Second-order bounds on the dipole moment μ_z of nitrogen dioxide

Nitrogen dioxide, NO₂, lies in the yz plane, with z pointing from N along the bisector of its two equal bonds. It has N–O = 1.19 Å and ∠ONO = 135°. Ĥ is the Coulomb Hamiltonian of 17 electrons (6 more are frozen) in 11 orbitals: 3a₁² 2b₂² 4a₁² 5a₁² 3b₂² 1b₁² 4b₂² 1a₂² 6a₁¹ of Hartree–Fock (ROHF) in cc-pVDZ, and the lowest 2 of the 3 virtual combinations closest to the STO-3G space. Its rounded integrals define a finite-basis problem, not the continuum one. Energies are in Eh, with totals counted from E(ROHF) = −204.041 Eh. The spin-averaged Fock levels are 3a₁ −1.663 (57% on O), 2b₂ −1.483 (67% on O), 4a₁ −0.912 (81% on O), 5a₁ −0.776 (60% on O), 3b₂ −0.773 (83% on O), 1b₁ −0.756 (53% on O), 4b₂ −0.544 (100% on O), 1a₂ −0.521 (100% on O), 6a₁ −0.223 (51% on N), 2b₁ 0.139 (53% on N) and 7a₁ 0.586 (52% on O). Percentages are uncertified weights of orbitals on sets of like atoms and, below, of vectors in excitations i → a of the ROHF determinant (only the largest are listed).

ψ is the lowest of 1391 ²A₁ states (in C₂v), and A is the dipole moment μ_z, Σqz over all charges q, about the centre of nuclear charge (in D). Operators are projected on these states. Enclose ⟨A⟩ in ψ with a width quadratic in the error of the trial states φ: Ritz vectors in the Hartree–Fock determinant's Krylov spaces. A sharp floor under the second level may be used. Bounds are rounded outwards. Widths are taken from the printed bounds; other table entries, intermediate steps and diagnostics use unrounded values.

As exceptions, shares of the width and ratios quoted in the text come from the printed numbers. The bound s on the sine of φ's angle to ψ is rounded up.

The one-electron matrix of A has the rounded eigenvalues −2.42, −2.26, −0.7 (×2), −0.57, −0.1, −0.09, 0.9, 1.2, 1.51, 3.51, and the frozen electrons add 0.38. Filling the unrounded ones from either end with 9 up spins and 8 down spins gives A₋ = −10.3 ≤ A ≤ A₊ = 11.1. The second ²A₁ level (69% 5a₁ → 6a₁), rounded down, is β = 0.190. A verified Cholesky factorization of Ĥ − β plus a rank-one term proves that only ψ lies below it (this step needs the whole matrix, and is not timed below). Let E and a be the means in φ, r = (Ĥ − E)φ, σ = ‖r‖ and f = (A − a)φ. By Temple and Eckart, the sine of φ's angle to ψ is at most s = σ/√(σ² + (β − E)²).

For x ⊥ φ, subtracting [Ĥ, |x⟩⟨φ| − |φ⟩⟨x|] from A leaves ⟨A⟩ unchanged since ψ is an eigenstate (the hypervirial theorem). In φ, the mean becomes a′ = a − 2⟨r, x⟩ and the spread ρ = ‖f − Kx‖, where K is Ĥ − E projected off φ. Splitting ψ along and across φ then puts ⟨A⟩ between a′ ∓ 2sρ + s²(A∓ − a′ ∓ 2σ‖x‖), and solving Kx ≈ f removes the term linear in s.

Krylov 8 has E = −0.1293 and σ = 0.01475, so s = 0.01475/√(0.01475² + 0.3193²) ≈ 0.0462. It has a = −0.4119, ‖f‖ = 2.530 and ⟨r, f⟩ = −0.00152. On f, K has mean 0.63170 and root mean square 0.69077, so the best multiple is x = (0.63170/0.69077²) f = 1.32 f, with ρ = 2.530×√(1 − (0.63170/0.69077)²) ≈ 1.02. With x minimizing ρ among m vectors f, Kf, …:
m | ms | ρ | ‖x‖ | a′ | 2sρ | lower | upper
0 | – | 2.53 | 0 | −0.4119 | 0.234 | −0.67 | −0.15
1 | 7 | 1.02 | 3.35 | −0.4079 | 0.0945 | −0.53 | −0.28
2 | 25 | 0.576 | 4.13 | −0.4034 | 0.0532 | −0.48 | −0.32
4 | 45 | 0.279 | 4.58 | −0.4004 | 0.0257 | −0.448 | −0.349
8 | 69 | 0.0633 | 4.85 | −0.3979 | 0.00584 | −0.426 | −0.367
16 | 99 | 0.00113 | 4.88 | −0.3973 | 0.000104 | −0.419 | −0.372
32 | 150 | 1.95×10⁻⁷ | 4.88 | −0.3973 | 1.80×10⁻⁸ | −0.419 | −0.372

At m = 16 the bounds are −0.3973 − 0.000104 − 0.00213×(9.90 + 0.14) and −0.3973 + 0.000104 + 0.00213×(11.50 + 0.14). The two terms in ρ are then 0.44% of the width, against 90% at m = 0. The last x is 42% 4a₁ → 6a₁, 37% 5a₁ → 6a₁ and 6.4% 1b₁ → 2b₁, and its largest contributions to a′ − a are 0.017 (5a₁ → 6a₁), −0.0077 (4a₁ → 6a₁) and 0.0030 (4b₂ 1a₂ → 6a₁ 2b₁).

Diagonalization gives −0.397067, from which these errors are counted. Each row uses the first m within 15% of its best width, and the last column divides its width by 0.379, the distance from ROHF's −0.776 to the uncertified true −0.397 (A₋ or A₊ marks a bound no better than that):
φ | dimension | σ | s | error of a | of the last a′ | width at m = 0 | m used | lower | upper | relative width
ROHF | 1 | 0.471 | 0.928 | −0.38 | 0.16 | 21 | 0 | A₋ | A₊ | 56
Krylov 2 | 2 | 0.229 | 0.621 | −0.34 | 0.026 | 16 | 4 | −6 | 6 | 32
Krylov 4 | 4 | 0.0833 | 0.256 | −0.20 | −0.0012 | 4.1 | 8 | −1.2 | 0.5 | 4.5
Krylov 6 | 6 | 0.0364 | 0.114 | −0.081 | −0.0010 | 1.5 | 8 | −0.55 | −0.22 | 0.87
Krylov 8 | 8 | 0.0148 | 0.0462 | −0.015 | −0.00019 | 0.52 | 16 | −0.419 | −0.372 | 0.12
Krylov 12 | 12 | 0.00267 | 0.00836 | −0.0013 | −5.6×10⁻⁶ | 0.087 | 16 | −0.3978 | −0.3962 | 0.0042
Krylov 16 | 16 | 0.000494 | 0.00155 | −0.0010 | −1.4×10⁻⁷ | 0.016 | 16 | −0.397094 | −0.397036 | 0.00015

For ROHF the commutator gains less than 15%. From Krylov 2 to Krylov 16, s falls 400-fold, the plain width 1000-fold and the corrected one 210000-fold. The ROHF value, −0.7755495, is first excluded by Krylov 6, and Krylov 16 proves that correlation in this space raises ⟨A⟩ by 0.378455 to 0.378514 D. ⟨A⟩ is negative, as Krylov 6 is the first to prove. Of the uncertified shift, 0.379, changes of occupation (chiefly 1b₁ −0.038, 1a₂ −0.071, 6a₁ +0.041, 2b₁ +0.113 and 7a₁ +0.035) supply 0.153. The other 0.226 is off-diagonal, A_pq times the density matrix, with its largest terms from 1b₁–2b₁ (2×1.10×0.0607 ≈ 0.13) and 5a₁–6a₁ (2×1.37×0.0333 ≈ 0.091).

Changing N–O from 1.19 Å, with new orbitals, Krylov 16 gives:
N–O | ROHF | range | s | m | ρ | a′ | lower | upper
1.00 Å | −0.68 | [−9.6, 10.7] | 0.00033 | 32 | 2.7×10⁻⁸ | −0.4617590 | −0.4617600 | −0.4617578
1.40 Å | −0.86 | [−11, 11.8] | 0.014 | 16 | 0.0049 | −0.2309 | −0.2331 | −0.2285
1.60 Å | −1.15 | [−11.2, 13.3] | 0.086 | 16 | 0.023 | −0.12 | −0.21 | −0.01
1.90 Å | −1.01 | [−11.6, 15.9] | 0.075 | 16 | 0.037 | −0.50 | −0.57 | −0.40

So ⟨A⟩ is higher at 1.60 Å than at any other value shown.